Lowest level of a polyomino of 14 squares with free and repulsive walls

· · · A ·
B · C D ·
E F G H ·
I J · K L
· M · N ·

In the union of these 14 unit squares, a particle has the energy ∫|∇ψ|² + ∮αψ², so that ∂ψ/∂n + αψ = 0 on the boundary. Here α = 3 along the left of C and the left of KN; and α = 0 (free, or Neumann) on every other wall. Bound the lowest eigenvalue λ, in the continuum. Where is the coarse lower bound's slack?

Bounds are rounded outwards (lower ones down, upper ones up). Gaps come from the printed bounds.

A constant ψ gives λ ≤ (3×3)/14 = 9/14. Along a straight run of squares, the energy per unit probability is at least the lowest level of an interval with the same length and end coefficients.

direction | runs | length | α at the ends | level ≥
along x | A, B, M | 1 | 0, 0 | 0
along x | CD, KL | 2 | 0, 3 | 0.4553
along x | EFGH | 4 | 0, 0 | 0
along x | IJ | 2 | 0, 0 | 0
along x | N | 1 | 0, 3 | 1.4219
along y | ADHKN | 5 | 0, 0 | 0
along y | BEI, FJM | 3 | 0, 0 | 0
along y | CG | 2 | 0, 0 | 0
along y | L | 1 | 0, 0 | 0

No square's two runs are cheaper than A's, so slicing gives only λ ≥ 0.

From above, try a piecewise bilinear ψ with these corner values:

 ·  ·  ·  6  6  ·
19 20  0  6  6  ·
19 18  6  6  5  ·
19 17 13  3  3  3
19 19 19  0  2  3
 · 20 20  0  1  ·

Summed over A to N, ∫|∇ψ|² = (0 + 10 + 144 + 4 + 16 + 502 + 274 + 40 + 16 + 136 + 34 + 4 + 6 + 16)/6 = 601/3 and ∫ψ² = (1296 + 13000 + 792 + 1192 + 11998 + 6796 + 1876 + 670 + 12328 + 10468 + 160 + 274 + 13692 + 28)/36 = 37285/18. The integral of ψ² is 15 where α = 3. So λ ≤ 4416/37285 ≤ 0.1185.

Hersch's method gives each shared edge its own number p, and adds p∫ψ² over that edge to the energy on one side and −p∫ψ² on the other, which changes nothing in total. Each square then separates into intervals with these Robin coefficients at their ends (α at walls), and λ is at least the lowest square's level. The table gives each interval's two coefficients and its ground state, with rounded constants and coordinates measured within the square, and adds up the exact levels, each rounded down.

square | x ends: ground state | y ends: ground state | level ≥
A | (0, 0): 1 | (0.078, 0): cos(0.276(1−y)) | 0.0760
B | (0, 0): 1 | (0.078, 0): cos(0.276(1−y)) | 0.0760
C | (3, −0.081): sin(1.14x + 0.36) | (−0.885, 0): cosh(1.10(1−y)) | 1.2935 − 1.2183 = 0.0752
D | (0.081, 0): cos(0.281(1−x)) | (0.081, −0.078): sinh(0.0576y + 0.89) | 0.0788 − 0.0034 = 0.0754
E | (0, 0.185): cos(0.417x) | (−0.019, −0.078): cosh(0.314y − 0.061) | 0.1741 − 0.0987 = 0.0754
F | (−0.185, 0.709): cos(0.577x + 0.31) | (−0.238, 0): cosh(0.508(1−y)) | 0.3332 − 0.2582 = 0.0750
G | (−0.709, 0.506): cosh(0.775(1−x) + 0.78) | (0, 0.885): cos(0.822y) | −0.6009 + 0.6759 = 0.0750
H | (−0.506, 0): cosh(0.777(1−x)) | (1.088, −0.081): cos(0.824y − 0.92) | −0.6040 + 0.6796 = 0.0756
I | (0, 0.058): cos(0.239x) | (0, 0.019): cos(0.137y) | 0.0568 + 0.0188 = 0.0756
J | (−0.058, 0): cosh(0.243(1−x)) | (−0.078, 0.238): cos(0.366y + 0.21) | −0.0592 + 0.1342 = 0.0750
K | (3, −0.078): sin(1.14x + 0.36) | (0.953, −1.088): cosh(1.11y + 1.3) | 1.2983 − 1.2229 = 0.0754
L | (0.078, 0): cos(0.276(1−x)) | (0, 0): 1 | 0.0760
M | (0, 0): 1 | (0, 0.078): cos(0.276y) | 0.0760
N | (3, 0): cos(1.19(1−x)) | (0, −0.953): cosh(1.16y) | 1.4219 − 1.3468 = 0.0751

Hence λ ≥ 0.0750, set by F, G and J. Subdividing tightens this. Each row below uses the optimal p on its grid for the lower bound, and Rayleigh–Ritz with piecewise biquadratic functions for the upper one. Graded parts grow as 1:3:5:… from both ends.

parts per side | numbers p | functions | lower | upper | gap/upper | time
1 | 15 | 83 | 0.0756 | 0.1002 | 25% | 10 ms
2 equal | 86 | 277 | 0.0851 | 0.0963 | 12% | 20 ms
4 graded | 396 | 1001 | 0.0910 | 0.0944 | 3.6% | 50 ms
8 graded | 1688 | 3793 | 0.09310 | 0.09399 | 0.95% | 0.2 s
16 graded | 6960 | 14753 | 0.09369 | 0.09393 | 0.26% | 0.9 s

With undivided squares, the best p makes all 14 levels equal, and their Lagrange multipliers act as probabilities. On the best trial state the 14 inequalities have a total slack of 0.09393 − 0.0756 ≈ 0.018. The shares, uncertified, are:

square | multiplier | trial probability | slack
M | 17.1% | 17.7% | 0.2%
B | 17.1% | 17.3% | 1.7%
I | 15.5% | 16.4% | 1.1%
E | 15.5% | 15.7% | 1.1%
J | 14.4% | 14.5% | 10.2%
F | 10.2% | 9.9% | 20.5%
G | 3.3% | 3.0% | 18.5%
A | 2.0% | 1.5% | 0.1%
D | 1.8% | 1.4% | 0.8%
H | 1.2% | 1.1% | 3.4%
C | 1.1% | 1.0% | 32.3%
L | 0.4% | 0.3% | 1.0%
K | 0.3% | 0.2% | 9.1%
N | 0.1% | <0.1% | <0.1%